Zero-range trimers of two identical ²³Na bosons and one ⁴He atom

Two identical ²³Na bosons and one ⁴He atom are at rest in the continuum, with orbital angular momentum L = 0. Units are such that ħ²/2m = 4/23 and 1. The ²³Na–⁴He and ²³Na–²³Na pairs have zero-range s-wave forces, which act only while the third particle's wave number q is below Λ = 1. The scattering length is a₁ = −50, −200, −1000, ∞, 5000, 100 or 20 for the first, with a₂ = 200. Enclose the trimers' energies E = −B.

Bounds and ranges are rounded outwards (lower ends down, upper ends up), with λ and each entry of Schur's maximum rounded up. Percentage excesses come from the printed bounds.

Counting levels. Below the dimer threshold, the number of levels under −B equals the number of eigenvalues above 1 of the Skorniakov–Ter-Martirosian kernel K(q, q′) on 0 < q < Λ (Birman–Schwinger). With k = ħ²/2m, a pair ij and its spectator l have kinetic energy κp² + νq², where κ = kᵢ + kⱼ and ν = kₗ + kᵢkⱼ/κ, and d(q) is the pair's inverse scattering amplitude. Passing a particle k from a pair κ to a pair κ′ contributes w/(π sin φ) times the Legendre function Q₀(z) = artanh(1/z), where sin φ = k/√(κκ′) and w counts the exchanges:
²³Na–⁴He has κ = 27/23 and ν ≈ 0.3221, so d₁(q) = √(0.2743q² + (23/27)B) − 1/a₁;
²³Na–²³Na has κ = 8/23 and ν = 25/23, so d₂(q) = √((25/8)q² + (23/8)B) − 1/a₂;
w = 1 and sin φ ≈ 0.8519 give K₁₁ ≈ 0.3737 Q₀[((27/23)q² + (27/23)q′² + B)/(2qq′)]/√(d₁(q) d₁(q′));
w = √2 and sin φ ≈ 0.2722 give K₁₂ ≈ 1.654 Q₀[((8/23)q² + (27/23)q′² + B)/((8/23)qq′)]/√(d₁(q) d₂(q′)).
K is symmetric, and its other blocks vanish. These decimals are rounded, and everything is calculated from the unrounded κ, ν and sin φ.

Scale invariance. At B = 1/a = 0 and without the cut-off, each block multiplies q^(is − 1/2) by 2w sinh(φs)/[s sin 2φ cosh(πs/2)], with q measured in units of √κ. At s = 0 these form the matrix [2.2849, 1.4885; 1.4885, 0], whose top eigenvalue is at most λ = 3.019. It falls to 1 at s₀ ∈ [1.24192, 1.24193], so when every a is infinite there is an Efimov tower, with energy ratios tending to exp(2π/s₀) ≈ 157.5. Since Q₀ is positive and falls as B grows, Schur's test rules out levels below −B if d(q) ≥ λq√(ν/κ) for all q < Λ. Take a₁ = ∞, where the threshold is at B ≈ 8.696×10⁻⁶. The worst q is Λ, so B ≤ max of κ(λΛ√(ν/κ) + 1/a)² − νΛ², that is of 2.62 and 8.84.

Sharper tests. A trace of K² or K⁴ below 1 also excludes levels. For two-sided bounds, K is interpolated at n Gauss points on each of about 7 panels (more at shallower depths). Analyticity bounds the error in the Hilbert–Schmidt norm by a δ ∝ 3⁻ⁿ, and no eigenvalue moves by more. For the lowest level:
test | B ≥ | B ≤ | its excess over the best lower bound | time
Schur's test | – | 8.84 | 18984% | <0.01 s
tr K² < 1 | – | 0.0526 | 14% | 0.1 s
tr K⁴ < 1 | – | 0.046475 | 0.33% | 0.1 s
n = 7, δ ≈ 0.075 | 0.034 | 0.063 | 36% | 0.1 s
n = 10, δ ≈ 0.0028 | 0.0458 | 0.0469 | 1.2% | 0.1 s
n = 14, δ ≈ 3.4×10⁻⁵ | 0.046314 | 0.046328 | 0.015% | 0.2 s
n = 19, δ ≈ 1.4×10⁻⁷ | 0.04632114 | 0.04632128 | 0.00030% | 0.2 s
At that level K's largest eigenvalues in size are about 1.000, −0.236, 0.180, 0.042 and −0.024; all but the 1 are slack in the traces. The leading eigenvector is 81% ²³Na–⁴He and 19% ²³Na–²³Na. As the depth below threshold shrinks, the three highest eigenvalues rise (uncertified; the trace runs over all, unrounded):
depth | first | second | third | tr K²
5 | 0.0241 | 9.6×10⁻⁵ | 7.6×10⁻⁷ | 0.0006061
0.5 | 0.2811 | 0.0148 | 0.00130 | 0.08359
0.05 | 0.9751 | 0.1709 | 0.0395 | 1.035
0.005 | 1.624 | 0.5131 | 0.1738 | 3.094
0.0005 | 2.053 | 0.9059 | 0.3859 | 5.511
5×10⁻⁶ | 2.491 | 1.507 | 0.8167 | 10.06
5×10⁻⁸ | 2.576 | 1.637 | 0.9157 | 11.38

The spectrum, with n = 19 (14 for the last column) and up to five levels. Depths are measured from the threshold.
a₁ | threshold B | depths of the levels | any other is shallower than
−50 | 8.696×10⁻⁶ | [0.03959, 0.03960]; [1.633×10⁻⁸, 1.637×10⁻⁸] | 9×10⁻¹⁰
−200 | 8.696×10⁻⁶ | [0.04458, 0.04459]; [0.0001552, 0.0001553] | 9×10⁻¹⁰
−1000 | 8.696×10⁻⁶ | [0.04596, 0.04597]; [0.0002534, 0.0002535] | 9×10⁻¹⁰
∞ | 8.696×10⁻⁶ | [0.04631, 0.04632]; [0.0002819, 0.0002820] | 9×10⁻¹⁰
5000 | 8.696×10⁻⁶ | [0.04638, 0.04639]; [0.0002878, 0.0002879] | 9×10⁻¹⁰
100 | 0.0001174 | [0.04977, 0.04978]; [0.0005512, 0.0005513]; [6.556×10⁻⁶, 6.557×10⁻⁶] | 1×10⁻⁸
20 | 0.002935 | [0.06264, 0.06265]; [0.001076, 0.001077] | 3×10⁻⁷